# Onsager's bound, improved by the squares of the random-phase approximation: one N–N σ bond and two lone pairs of nitrosamine with its H4–N1–N2–O dihedral at 90°

Nitrosamine (H₂N₂O, SMILES NN=O, with its heavy atoms numbered from the left), turned about its N1–N2 bond so that the dihedral H4–N1–N2–O is 90° (from 0°). Bond lengths in Å: N1–N2 1.31. We keep 6 electrons in 4 localized RHF/cc-pVDZ orbitals, and freeze the other 18. Filled in the mean field: 1 = σ(N1–N2), 2 = sp(N2), 3 = p(N1). Empty: 4 = σ*(N1–N2). The exchange integrals (pq|pq) listed below are rounded up, to keep the repulsion positive.

H = Σ h_pq E_pq + ½ Σ (pq|rs) (E_pq E_rs − δ_qr E_ps), where E_pq = a†_p↑ a_q↑ + a†_p↓ a_q↓. It is defined by these rounded integrals, in units of 10 millihartree, with h_pq = h_qp and (pq|rs) = (qp|rs) = (rs|pq). Any others are zero.
h11 = −400, h22 = −312, h33 = −281, h44 = −274, h12 = −21, h13 = −3, h14 = 5, h23 = −11, h24 = 15, h34 = −1
(11|11) = 85, (11|22) = 52, (11|33) = 56, (11|44) = 75, (22|22) = 81, (22|33) = 32, (22|44) = 54, (33|33) = 65, (33|44) = 55, (44|44) = 74
(12|12) = 3, (13|13) = 5, (14|14) = 19, (23|23) = 1, (24|24) = 4, (34|34) = 3
(11|12) = 2, (11|14) = −1, (11|23) = 2, (11|24) = −5, (22|12) = 2, (22|13) = 2, (22|14) = −14, (22|24) = 2, (33|14) = 12, (33|23) = 1, (33|24) = −4, (33|34) = 1, (44|12) = 1, (44|14) = −1, (44|23) = 1, (44|24) = −4
(12|13) = 1, (12|14) = −2, (12|24) = −2, (13|34) = 3, (14|24) = −1, (23|24) = −1

Proved bounds are rounded outwards, the gaps between them come from the printed numbers, and a number after “at most” is rounded up. Means, estimates and other approximate numbers below are rounded one at a time, so a list of them can miss its exact total in the last digit, and one that shows as zero may just be small. The bounds and gains that are used to compare choices come from unrounded coefficients, so a proof with rounded ones can differ from them. Choices that are combined are tuned again together, so their gains do not simply add.

The aim is to bound the lowest energy E of 6 electrons from below, by writing H as nonnegative operators plus a one-electron operator. Write E12 for E_pq with p = 1 and q = 2, n1 = E11, T12 = E12 + E21 and |A|² = A†A.

## The repulsion as a sum of squares

Measure the densities from their mean-field values: δn1 = n1 − 2, δn2 = n2 − 2, δn3 = n3 − 2 and δn4 = n4. Let X_pq be δn_p for p = q and T_pq for p < q, and W = ½ Σ (pq|rs) X_pq X_rs, summed over p ≤ q and r ≤ s. Then H − W = Σ h_pq E_pq + J − S. Here J is the mean field's Hartree potential less its Hartree energy, and S = ½ Σ (pr|rq) E_pq is the self-interaction:
J = −1022 + 386 n1 + 330 n2 + 306 n3 + 368 n4 + 8 T12 + 4 T13 − 6 T14 + 6 T23 − 14 T24 + 2 T34
S = 56 n1 + 44.5 n2 + 37 n3 + 50 n4 + 1.5 T12 − 0.5 T14 + T23 − 2 T24

Completing the square in each X in turn (a Cholesky factorization) writes W as a sum of squares of Hermitian operators, whose weights are all positive: δn1 43, δn2 25, δn3 14, δn4 2.6, T12 1.4, T13 2.3, T14 4.7, T23 0.43, T24 0.36, T34 0.35. Dropping W, as Onsager did, leaves
H ≥ −1022 − 70 n1 − 26.5 n2 − 12 n3 + 44 n4 − 14.5 T12 + T13 − 0.5 T14 − 6 T23 + 3 T24 + T34
A one-electron operator is least when the lowest eigenvectors of its matrix are filled with two electrons each. Its eigenvalues, rounded down, are −74.41, −25.07, −9.18 and 44.14, so E ≥ −1022 − 2·74.41 − 2·25.07 − 2·9.18 = −1239.32. Here and below, weights and slacks are shown rounded, but the weights' signs and the bounds on the eigenvalues were checked in exact arithmetic.

## A trial state

H is small enough to diagonalize numerically, so we use the ground state and its energy to choose a short trial state, allowing up to seven configurations and 26 determinants in all. For an upper bound, mix these configurations, where |↑↓22⟩ means a†_1↑ a†_2↓ a†_3↑ a†_3↓ a†_4↑ a†_4↓ acting on the vacuum, and so on:
φ1 = |2220⟩
φ2 = |0222⟩
φ3 = |2022⟩
φ4 = |↑↓22⟩ − |↓↑22⟩
φ5 = |2202⟩
φ6 = |22↑↓⟩ − |22↓↑⟩
The determinant |2220⟩ has the energy −2·400 − 2·312 − 2·281 + 85 + 81 + 65 + 4·52 + 4·56 + 4·32 − 2·3 − 2·5 − 2·1 = −1213. By the Slater–Condon rules, the lower triangle of ⟨φi|H + 1213|φj⟩ is
φ1: 0
φ2: 19, 247
φ3: 4, 3, 217
φ4: 2, −32, −32, 408
φ5: 3, 5, 1, 0, 153
φ6: 2, 0, 2, 0, 0, 130
Take ψ = 100 φ1 − 8 φ2 − 2 φ3 − φ4 − 2 φ5 − φ6. Then ⟨ψ|H + 1213|ψ⟩ = −16542 and ⟨ψ|ψ⟩ = 10076, so E ≤ −1213 − 16542/10076 ≤ −1214.64.

## Where the slack is

Dropping W treats every X as if it could stay at zero. But in |2220⟩ a transition density T_ia, from an orbital i to an emptier orbital a, has ⟨T_ia²⟩ = n_i − n_a, so the loss should be near ½ Σ (n_i − n_a)(ia|ia) = 19 + 4 + 3 = 26. The bounds are in fact about 24.68 apart, of which ⟨W⟩ in ψ is 22.86, and 1.82 is the one-electron operator's mean in ψ above its minimum.

## Squares that nearly vanish on the ground state

The de-excitation E_ia gives zero on the mean-field state, so a square built around it wastes little. With a little T_ia added, w E_ia + c T_ia = (w + c) E_ia + c E_ai has the form of an annihilation operator of the random-phase approximation. For any C = Σ c_pq X_pq and w > 0,
|w E_ia + C|²/w = w E_ai E_ia + ½ (T_ia C + C T_ia) + C²/w + ½ [E_ai − E_ia, C].
The two middle terms come out of W. The commutator is a one-electron operator, by [E_pq, E_rs] = δ_qr E_ps − δ_ps E_rq. The first term has to be paid for by the gap between the two orbitals' levels, which are the coefficients of n_i and n_a in the bound on H above. The operator E_ai E_ia is at most 2, and vanishes if a is empty or i is full, so for any split w = u + v with u, v ≥ 0,
2u (2 − n_i) + 2v n_a − w E_ai E_ia ≥ 0.
Subtracting this from H raises level i by 2u and lowers level a by 2v. For an estimate take C = c T_ia alone. It uses up the term ½ K T_ia² of W, where K = (ia|ia), when c + c²/w = K/2, and its commutator c (n_a − n_i) then gains c for each electron that i has more than a. The levels meet when 2w + 2c reaches their gap Δ, which gives c = KΔ/(2K + 2Δ).

| excitation i → a | K | Δ | c | w | estimated gain |
| --- | --- | --- | --- | --- | --- |
| 1 → 4 | 19 | 114 | 8.14 | 48.9 | 16.3 |
| 2 → 4 | 4 | 70.5 | 1.9 | 33.4 | 3.8 |
| 3 → 4 | 3 | 56 | 1.4 | 26.6 | 2.8 |

Excitations that share an orbital have to share its distance from the Fermi level, so begin with the best set that share none, leaving out any that gains under a tenth as much as the largest. That is 1 → 4 alone, for an estimated gain of 16.3. Once T_ia² is used up, W can stay positive only if its other terms with T_ia go too. So each further X_pq enters C with about (ia|pq)/(1 + 2c/w), less whatever any other squares already take of that coupling. Since all the levels have to fit around one Fermi level, we take w and its split into u and v from a numerical optimization of every coefficient, and then tune them to suit this rule for C.

For 1 → 4 take u = 42 and v = 0:
168 − 84 n1 − 42 E41E14 ≥ 0
|42 E14 + C14|²/42 ≥ 0, with C14 = 7.97 T14 − 0.7 δn1 − 10.1 δn2 + 8.7 δn3 − 0.7 δn4 − 1.4 T12 − 0.7 T24
½ [E41 − E14, C14] = −7.97 n1 + 7.97 n4 + 0.35 T12 − 0.7 T24

Subtract all these nonnegative operators from H. An exact Cholesky factorization confirms that what remains of W is still a sum of squares. Its terms in the T_ia² are roughly
0.018 T14² + 2.0 T24² + 1.5 T34²
Dropping it leaves
H ≥ −1190 + 21.97 n1 − 26.5 n2 − 12 n3 + 36.03 n4 − 14.85 T12 + T13 − 0.5 T14 − 6 T23 + 3.7 T24 + T34
Its eigenvalues, rounded down, are −32.39, −10.67, 26.13 and 36.42, so E ≥ −1190 − 2·32.39 − 2·10.67 + 2·26.13 = −1223.86.

The lower bound is at most 9.22 below the upper bound. Evaluating each nonnegative part in ψ shows where that slack lies.

| part | slack |
| --- | --- |
| the bound on E41E14 | 0.54 |
| the square for 1 → 4 | 0.75 |
| what remains of W | 6.93 |
| the one-electron part | 0.99 |
| rounding of the total and of the rows above | 0.01 |

## What to add next

- A square for another excitation takes its exchange integral out of W, but competes for the same gaps.
- The bound on E_ai E_ia is loose when both electrons have moved from i to a. Squares of pair operators can put that slack to use. A plain square leaves a loss of K − 2c = K²/(K + Δ), which is roughly twice the pair's true correlation energy, so they should win back about half of that.
- Any sum q of the δn is an integer, so q(q + 1) ≥ 0 and q(q − 1) ≥ 0. Subtracting a multiple of the first spends some of W to lower those orbitals' levels, and of the second to raise them, which can leave more room for u and v.
- A leftover term in T_ia lets the one-electron part mix i and a without paying any repulsion. Centring the squares on another density adds that density's potential, which can cancel the term.

With every coefficient optimized numerically, the inequalities used so far would give about −1223.74. The table has a selection of candidates. The last column is how much each candidate would add to that, optimized in the same way (computed, not proved).

| candidate | evidence | gain |
| --- | --- | --- |
| a square for 2 → 4 | what remains of W's T24² term is 3.8 in ψ, and level 4 is now 62.5 above level 2 | 4.23 |
| a square for 3 → 4 | what remains of W's T34² term is 2.9 in ψ, and level 4 is now 48.0 above level 3 | 2.22 |
| pair squares for 1 → 4 | ½ K²/(K + Δ) ≈ 1.36 | 1.20 |
| a downward shift of levels 1 and 4 | now at 22.0 and 36.0 | 0.00 |
| an upward shift of levels 1 and 4 | now at 22.0 and 36.0 | 0.07 |
| new centres | T24 has the coefficient 3.7, and level 4 is now 62.5 above level 2 | 0.58 |

Go through the best candidates in order of gain, keeping each that still adds enough to those already kept, up to three now and two more in a second and last round. What counts as enough is set afresh in each round, from its best gain and the distance to the upper bound. Take a square for 2 → 4, a square for 3 → 4 and pair squares for 1 → 4, for a bound of about −1215.89.

After that the others would add: a downward shift of levels 1 and 4, 0.00; an upward shift of levels 1 and 4, 0.04; new centres, 0.37.

Take new centres as well, for a bound of about −1215.52.

## The improved proof

Start again from Onsager's form of H, with new weights and with operators D in place of the C. The weights are found as before, and the D follow the same rule as the C. With that rule and the rounding, the proof can fall short of the optimized bound.

With the pair operator P_p = a_p↓ a_p↑, the bound on E_ai E_ia still holds after subtracting 2u |P_i†|² + 2v |P_a|². Put in their place 2u |P_i† + t P_a†|² + 2v |P_a + t P_i|², which nearly vanish if −t is near the amplitude for moving the pair from i to a. Since 2 (P_a†P_i + P_i†P_a) = T_ia² − 2 E_ai E_ia + n_a − n_i, 2|P_i|² ≤ n_i and 2|P_a†|² ≤ 2 − n_a, that gives
2u (2 − n_i) + 2v n_a + ½ s (T_ia² + n_a − n_i) + u t² (2 − n_a) + v t² n_i − w E_ai E_ia ≥ 0,
where s = 2 (u + v) t and w = u + v + s. We round u t² and v t² up.

For 1 → 4 take u = 40.9, v = 0 and s = 7.7, so that t ≈ 0.09:
164.34 − 85.65 n1 + 3.48 n4 + 3.85 T14² − 48.6 E41E14 ≥ 0
|48.6 E14 + D14|²/48.6 ≥ 0, with D14 = 5.1 T14 − 0.9 δn1 − 11.5 δn2 + 9.9 δn3 − 0.9 δn4 − 1.7 T12 − 0.61 T24
½ [E41 − E14, D14] = −5.1 n1 + 5.1 n4 + 0.305 T12 − 0.85 T24

For 2 → 4 take u = 16.9 and v = 0:
67.6 − 33.8 n2 − 16.9 E42E24 ≥ 0
|16.9 E24 + D24|²/16.9 ≥ 0, with D24 = 1.79 T24 − 4.1 δn1 + 1.4 δn2 − 3.1 δn3 − 3.3 δn4 − 1.7 T12 − 0.21 T14 − 0.8 T23
½ [E42 − E24, D24] = −1.79 n2 + 1.79 n4 + 0.105 T12 − 0.85 T14 + 2.35 T24 − 0.4 T34

For 3 → 4 take u = 16.7 and v = 0:
66.8 − 33.4 n3 − 16.7 E43E34 ≥ 0
|16.7 E34 + D34|²/16.7 ≥ 0, with D34 = 1.38 T34 + 0.9 δn3 + 2.6 T13
½ [E43 − E34, D34] = −1.38 n3 + 1.38 n4 + 1.3 T14 + 0.45 T34

To recentre, replace each X by X − x in the D and in what remains of W, and each E_ia in its square by E_ia − x_ia/2. These squares stay nonnegative, and the commutators don't change. The x are tuned numerically along with the weights, and x_ia tends to have the opposite sign to the leftover coefficient of T_ia:
−0.02 for δn1, −0.02 for δn2, 0.04 for δn4, 0.02 for T12, −0.02 for T13, 0.02 for T14, 0.14 for T23, −0.06 for T24, −0.04 for T34
The old squares minus the new ones is linear in the X, and joins the one-electron part. It is Σ (pq|rs) x_pq (X_rs − ½ x_rs) + ½ Σ (w − 2s) x_ia (T_ia − ½ x_ia). That comes to
−2.04441 + 0.86 n1 − 0.9 n2 + 1.02 n3 + 0.76 n4 + 0.08 T12 − 0.24 T13 + 0.992 T14 + 0.2 T23 − 1.047 T24 − 0.514 T34

Subtract all these nonnegative operators from H. An exact Cholesky factorization confirms that what remains of W is still a sum of squares. Its terms in the T_ia² are roughly
0.012 T14² + 0.013 T24² + 0.0060 T34²
Dropping it leaves
H ≥ −1322.78441 + 21.61 n1 + 8.19 n2 + 23.8 n3 + 33.01 n4 − 14.83 T12 + 0.76 T13 + 0.042 T14 − 5.8 T23 + 0.453 T24 + 0.436 T34
Its eigenvalues, rounded down, are −2.17, 22.87, 32.85 and 33.04, so E ≥ −1322.78441 − 2·2.17 + 2·22.87 + 2·32.85 = −1215.68441.

The lower bound is at most 1.05 below the upper bound. Evaluating each nonnegative part in ψ shows where that slack lies.

| part | slack |
| --- | --- |
| the bound on E41E14 | 0.04 |
| the square for 1 → 4 | 0.05 |
| the bound on E42E24 | 0.02 |
| the square for 2 → 4 | 0.28 |
| the bound on E43E34 | 0.01 |
| the square for 3 → 4 | 0.13 |
| what remains of W | 0.30 |
| the one-electron part | 0.21 |
| rounding of the total and of the rows above | 0.01 |

## Result

So, rounding outwards, −1215.69 ≤ E ≤ −1214.64 is proved for this Hamiltonian. The window is 1.05 wide (about 11 millihartree), against the 1.64 by which the upper bound lies below the mean-field determinant. Diagonalizing in floating point gives E ≈ −1214.69, which isn't part of the proof.

# The same method for one N–N σ bond and two lone pairs of nitrosamine with its H4–N1–N2–O dihedral at 180°

Nitrosamine (H₂N₂O, SMILES NN=O, with its heavy atoms numbered from the left), turned about its N1–N2 bond so that the dihedral H4–N1–N2–O is 180° (from 0°). Bond lengths in Å: N1–N2 1.31. We keep 6 electrons in 4 localized RHF/cc-pVDZ orbitals, and freeze the other 18. Filled in the mean field: 1 = σ(N1–N2), 2 = sp(N2), 3 = p(N1). Empty: 4 = σ*(N1–N2).

H = Σ h_pq E_pq + ½ Σ (pq|rs) (E_pq E_rs − δ_qr E_ps), where E_pq = a†_p↑ a_q↑ + a†_p↓ a_q↓. It is defined by these rounded integrals, in units of 10 millihartree, with h_pq = h_qp and (pq|rs) = (qp|rs) = (rs|pq). Any others are zero.
h11 = −403, h22 = −318, h33 = −289, h44 = −277, h12 = −21, h14 = 9, h24 = 15
(11|11) = 84, (11|22) = 52, (11|33) = 57, (11|44) = 75, (22|22) = 81, (22|33) = 35, (22|44) = 55, (33|33) = 60, (33|44) = 54, (44|44) = 73
(12|12) = 2, (13|13) = 5, (14|14) = 19, (23|23) = 1, (24|24) = 4, (34|34) = 3
(11|12) = 2, (11|24) = −5, (22|12) = 2, (22|14) = −14, (22|24) = 1, (33|14) = 9, (33|24) = −4, (44|12) = 1, (44|14) = −2, (44|24) = −3
(12|14) = −2, (12|24) = −2, (13|34) = 2, (14|24) = −1, (23|34) = −1

The aim is to bound the lowest energy E of 6 electrons from below, by writing H as nonnegative operators plus a one-electron operator.

## The repulsion as a sum of squares

Measure the densities from their mean-field values: δn1 = n1 − 2, δn2 = n2 − 2, δn3 = n3 − 2 and δn4 = n4. Then H − W = Σ h_pq E_pq + J − S.
J = −1026 + 386 n1 + 336 n2 + 304 n3 + 368 n4 + 8 T12 − 10 T14 − 16 T24
S = 55 n1 + 44 n2 + 34.5 n3 + 49.5 n4 + 1.5 T12 − T14 − 2.5 T24

Completing the square in each X in turn (a Cholesky factorization) writes W as a sum of squares of Hermitian operators, whose weights are all positive: δn1 42, δn2 24, δn3 11, δn4 2.0, T12 0.86, T13 2.5, T14 5.0, T23 0.50, T24 0.58, T34 0.60. Dropping W, as Onsager did, leaves
H ≥ −1026 − 72 n1 − 26 n2 − 19.5 n3 + 41.5 n4 − 14.5 T12 + 1.5 T24
Its eigenvalues, rounded down, are −76.2, −21.85, −19.5 and 41.53, so E ≥ −1026 − 2·76.2 − 2·21.85 − 2·19.5 = −1261.1.

## A trial state

H is small enough to diagonalize numerically, so we use the ground state and its energy to choose a short trial state, allowing up to seven configurations and 26 determinants in all. For an upper bound, mix these configurations, where |↑↓22⟩ means a†_1↑ a†_2↓ a†_3↑ a†_3↓ a†_4↑ a†_4↓ acting on the vacuum, and so on:
φ1 = |2220⟩
φ2 = |0222⟩
φ3 = |2022⟩
φ4 = |↑↓22⟩ − |↓↑22⟩
φ5 = |2202⟩
The determinant |2220⟩ has the energy −2·403 − 2·318 − 2·289 + 84 + 81 + 60 + 4·52 + 4·57 + 4·35 − 2·2 − 2·5 − 2·1 = −1235. By the Slater–Condon rules, the lower triangle of ⟨φi|H + 1235|φj⟩ is
φ1: 0
φ2: 19, 241
φ3: 4, 2, 204
φ4: 2, −32, −32, 388
φ5: 3, 5, 1, 0, 155
Take ψ = 100 φ1 − 8 φ2 − 2 φ3 − φ4 − 2 φ5. Then ⟨ψ|H + 1235|ψ⟩ = −16760 and ⟨ψ|ψ⟩ = 10074, so E ≤ −1235 − 16760/10074 ≤ −1236.66.

## Where the slack is

Dropping W treats every X as if it could stay at zero. But in |2220⟩ a transition density T_ia, from an orbital i to an emptier orbital a, has ⟨T_ia²⟩ = n_i − n_a, so the loss should be near ½ Σ (n_i − n_a)(ia|ia) = 19 + 4 + 3 = 26. The bounds are in fact about 24.44 apart, of which ⟨W⟩ in ψ is 22.81, and 1.62 is the one-electron operator's mean in ψ above its minimum. Rounding accounts for the remaining 0.01.

## Squares that nearly vanish on the ground state

| excitation i → a | K | Δ | c | w | estimated gain |
| --- | --- | --- | --- | --- | --- |
| 1 → 4 | 19 | 113.5 | 8.14 | 48.6 | 16.3 |
| 2 → 4 | 4 | 67.5 | 1.9 | 31.9 | 3.8 |
| 3 → 4 | 3 | 61 | 1.43 | 29.1 | 2.9 |

Excitations that share an orbital have to share its distance from the Fermi level, so begin with the best set that share none, leaving out any that gains under a tenth as much as the largest. That is 1 → 4 alone, for an estimated gain of 16.3. Once T_ia² is used up, W can stay positive only if its other terms with T_ia go too. So each further X_pq enters C with about (ia|pq)/(1 + 2c/w), less whatever any other squares already take of that coupling.

For 1 → 4 take u = 41 and v = 0:
164 − 82 n1 − 41 E41E14 ≥ 0
|41 E14 + C14|²/41 ≥ 0, with C14 = 7.95 T14 − 10.1 δn2 + 6.5 δn3 − 1.4 δn4 − 1.4 T12 − 0.7 T24
½ [E41 − E14, C14] = −7.95 n1 + 7.95 n4 + 0.35 T12 + 0.7 T14 − 0.7 T24

Subtract all these nonnegative operators from H. An exact Cholesky factorization confirms that what remains of W is still a sum of squares. Its terms in the T_ia² are roughly
0.0085 T14² + 2.0 T24² + 1.5 T34²
Dropping it leaves
H ≥ −1190 + 17.95 n1 − 26 n2 − 19.5 n3 + 33.55 n4 − 14.85 T12 − 0.7 T14 + 2.2 T24
Its eigenvalues, rounded down, are −30.61, −19.5, 22.34 and 33.75, so E ≥ −1190 − 2·30.61 − 2·19.5 + 2·22.34 = −1245.54.

The lower bound is at most 8.88 below the upper bound.

| part | slack |
| --- | --- |
| the bound on E41E14 | 0.53 |
| the square for 1 → 4 | 0.79 |
| what remains of W | 6.87 |
| the one-electron part | 0.68 |
| rounding of the total and of the rows above | 0.01 |

## What to add next

With every coefficient optimized numerically, the inequalities used so far would give about −1245.46. The table has a selection of candidates. The last column is how much each candidate would add to that, optimized in the same way (computed, not proved).

| candidate | evidence | gain |
| --- | --- | --- |
| a square for 2 → 4 | what remains of W's T24² term is 3.8 in ψ, and level 4 is now 59.6 above level 2 | 4.04 |
| a square for 3 → 4 | what remains of W's T34² term is 2.9 in ψ, and level 4 is now 53.1 above level 3 | 2.32 |
| pair squares for 1 → 4 | ½ K²/(K + Δ) ≈ 1.36 | 1.18 |
| a downward shift of levels 1 and 4 | now at 18.0 and 33.6 | 0.00 |
| an upward shift of levels 1 and 4 | now at 18.0 and 33.6 | 0.05 |
| new centres | T24 has the coefficient 2.2, and level 4 is now 59.6 above level 2 | 0.51 |

Take a square for 2 → 4, a square for 3 → 4 and pair squares for 1 → 4, for a bound of about −1237.79.

After that the others would add: a downward shift of levels 1 and 4, 0.00; an upward shift of levels 1 and 4, 0.03; new centres, 0.37.

Take new centres as well, for a bound of about −1237.42.

## The improved proof

Start again from Onsager's form of H, with new weights and with operators D in place of the C.

For 1 → 4 take u = 40.9, v = 0 and s = 7.7, so that t ≈ 0.09:
164.34 − 85.65 n1 + 3.48 n4 + 3.85 T14² − 48.6 E41E14 ≥ 0
|48.6 E14 + D14|²/48.6 ≥ 0, with D14 = 5.1 T14 − 0.1 δn1 − 11.6 δn2 + 7.4 δn3 − 1.7 δn4 − 1.7 T12 − 0.62 T24
½ [E41 − E14, D14] = −5.1 n1 + 5.1 n4 + 0.31 T12 + 0.8 T14 − 0.85 T24

For 2 → 4 take u = 16.6 and v = 0:
66.4 − 33.2 n2 − 16.6 E42E24 ≥ 0
|16.6 E24 + D24|²/16.6 ≥ 0, with D24 = 1.79 T24 − 4.1 δn1 + 0.6 δn2 − 3.1 δn3 − 2.5 δn4 − 1.7 T12 − 0.21 T14
½ [E42 − E24, D24] = −1.79 n2 + 1.79 n4 + 0.105 T12 − 0.85 T14 + 1.55 T24

For 3 → 4 take u = 23.8 and v = 0:
95.2 − 47.6 n3 − 23.8 E43E34 ≥ 0
|23.8 E34 + D34|²/23.8 ≥ 0, with D34 = 1.41 T34 + 1.8 T13 − 0.9 T23
½ [E43 − E34, D34] = −1.41 n3 + 1.41 n4 + 0.9 T14 − 0.45 T24

To recentre, replace each X by X − x in the D and in what remains of W, and each E_ia in its square by E_ia − x_ia/2. The x are tuned numerically along with the weights, and x_ia tends to have the opposite sign to the leftover coefficient of T_ia:
−0.02 for δn1, 0.04 for δn4, 0.02 for T12, 0.02 for T14, −0.12 for T24
The old squares minus the new ones is linear in the X, and joins the one-electron part. It is Σ (pq|rs) x_pq (X_rs − ½ x_rs) + ½ Σ (w − 2s) x_ia (T_ia − ½ x_ia). That comes to
−8.99848 + 1.96 n1 + 0.8 n2 + 1.68 n3 + 1.76 n4 + 0.24 T12 + 0.712 T14 − 1.556 T24

Subtract all these nonnegative operators from H. An exact Cholesky factorization confirms that what remains of W is still a sum of squares. Its terms in the T_ia² are roughly
0.012 T14² + 0.0091 T24² + 0.0065 T34²
Dropping it leaves
H ≥ −1360.93848 + 20.71 n1 + 9.79 n2 + 31.19 n3 + 31.48 n4 − 14.675 T12 − 0.138 T14 − 0.306 T24
Its eigenvalues, rounded down, are −0.42, 30.9, 31.19 and 31.48, so E ≥ −1360.93848 − 2·0.42 + 2·30.9 + 2·31.19 = −1237.59848.

The lower bound is at most 0.94 below the upper bound.

| part | slack |
| --- | --- |
| the bound on E41E14 | 0.04 |
| the square for 1 → 4 | 0.04 |
| the bound on E42E24 | 0.02 |
| the square for 2 → 4 | 0.35 |
| the bound on E43E34 | 0.02 |
| the square for 3 → 4 | 0.07 |
| what remains of W | 0.26 |
| the one-electron part | 0.14 |

## Result

So, rounding outwards, −1237.60 ≤ E ≤ −1236.66 is proved for this Hamiltonian. The window is 0.94 wide (about 9.4 millihartree), against the 1.66 by which the upper bound lies below the mean-field determinant. Diagonalizing in floating point gives E ≈ −1236.71, which isn't part of the proof.